Charge transfer with four strictly correlated electrons on 9 sites of a kagome lattice

A finite lattice model has four electrons, at most one per site. Along two unit vectors at 60°, the sites are A (3,0), B (1,1), C (2,1), D (3,1), E (1,2), F (0,3), G (1,3), H (2,3), J (1,4):

     A
  B C D
   E
  F G H
     J

The softened Coulomb pair energy 300/√(r² + 9) is rounded to w = 95, 87, 83, 75, 71, 65 at squared distances r² = 1, 3, 4, 7, 9, 12. For 0 ≤ x ≤ 0.9 the mean occupations are ρ = A 1 − x, B 0.1 + x, C 0.4, D 0.4, E 0.3, F 0.3, G 0.9, H 0.3, J 0.3. A plan is a mixture of configurations (lists of occupied sites) with these means, and V(x) is the least mean repulsion of any plan.

The pair energies are
   B  C  D  E  F  G  H  J
A 87 95 95 83 71 75 75 65
B    95 83 95 87 83 75 71
C       95 95 83 87 83 75
D          87 75 83 87 75
E             95 95 87 83
F                95 83 87
G                   95 95
H                      95

Lower bounds. For a potential u on the sites, let c be the least of repulsion minus summed u over the 126 configurations. Averaging over a plan gives V(x) ≥ c + Σ u_i ρ_i(x), a line of slope u_B − u_A. Each u below is optimal at the stated x, and a configuration that attains c is in brackets.
1. At x = 0, u = (14, 18, 38, 26, 38, 14, 34, 18, 0) has c = 490 − 84 = 406 (ABGH) and Σuρ = 93 + 4x, so V ≥ 499 + 4x.
2. At x = 0.9, u = (0, 24, 30, 10, 42, 22, 34, 14, 2) has c = 484 − 68 = 416 (ABEJ) and Σuρ = 73 + 24x, so V ≥ 489 + 24x.
3. Lines 1 and 2 cross at x = 0.5, where u = (4, 18, 32, 16, 38, 16, 32, 14, 0) has c = 490 − 68 = 422 (ABGH) and Σuρ = 74.2 + 14x, so V ≥ 496.2 + 14x.
4. Lines 1 and 3 cross at x = 0.28, where u = (8, 16, 32, 22, 36, 12, 32, 14, 0) has c = 490 − 70 = 420 (ABGH) and Σuρ = 78.6 + 8x, so V ≥ 498.6 + 8x.
5. Lines 2 and 3 cross at x = 0.72, where u = (0, 18, 30, 12, 38, 18, 32, 12, 0) has c = 476 − 50 = 426 (ABGJ) and Σuρ = 67.8 + 18x, so V ≥ 493.8 + 18x.

Upper bounds. At both ends, and wherever the highest line changes, a plan attains it:
x = 0: 0.3 ACGJ + 0.2 ADEG + 0.2 ADFG + 0.1 ABGH + 0.1 ACFH + 0.1 AEGH costs 0.3·492 + 0.2·518 + 0.2·494 + 0.1·490 + 0.1·490 + 0.1·510 = 499.
Lines 1 and 4, x = 0.4/4 = 0.1: 0.2 ABGH + 0.2 ACGJ + 0.2 ADFG + 0.1 ACEJ + 0.1 ADEG + 0.1 AEGH + 0.1 CDFG costs 0.2·490 + 0.2·492 + 0.2·494 + 0.1·496 + 0.1·518 + 0.1·510 + 0.1·518 = 499.4.
Lines 4 and 3, x = 2.4/6 = 0.4: 0.3 ABGH + 0.3 CDFG + 0.1 ABGJ + 0.1 ACEJ + 0.1 AEGJ + 0.1 BDEG costs 0.3·490 + 0.3·518 + 0.1·476 + 0.1·496 + 0.1·496 + 0.1·526 = 501.8.
Lines 3 and 5, x = 2.4/4 = 0.6: 0.3 ABGJ + 0.2 BCGH + 0.2 BDEG + 0.2 CDFG + 0.1 AEFH costs 0.3·476 + 0.2·518 + 0.2·526 + 0.2·518 + 0.1·494 = 504.6.
Lines 5 and 2, x = 4.8/6 = 0.8: 0.3 BCGH + 0.2 BDFG + 0.1 ABGJ + 0.1 AEFG + 0.1 BCGJ + 0.1 BDEG + 0.1 BDEJ costs 0.3·518 + 0.2·506 + 0.1·476 + 0.1·514 + 0.1·506 + 0.1·526 + 0.1·494 = 508.2.
x = 0.9: 0.3 BDFG + 0.2 BCGH + 0.2 BCGJ + 0.1 ABEJ + 0.1 BDEG + 0.1 BEGH costs 0.3·506 + 0.2·518 + 0.2·506 + 0.1·484 + 0.1·526 + 0.1·530 = 510.6.
Mixing neighbouring plans attains it in between, so V is exact throughout. Its greatest sag below its end-to-end chord is 2.36, and relative to that the largest gap was 93% with 2 lines, 31% with 3 and 20% with 4.

At a kink two potentials are optimal, so their difference stops a combination of counts n from fluctuating:
x | slope | in every optimal plan
0.1 | 4 → 8 | n(J) − n(DH) − 2n(AC) = −3, and also n(ACDH) = 2
0.4 | 8 → 14 | 2n(F) + n(BE) − 2n(A) − 3n(D) = −1, and also n(AD) = 1
0.6 | 14 → 18 | n(F) − n(CH) − 2n(AD) = −2
0.8 | 18 → 24 | 2n(B) + n(EF) − n(AC) − 2n(D) = 1, and also n(ACD) = 1
For any bias b between 8 and 14, V(x) − bx is least at x = 0.4.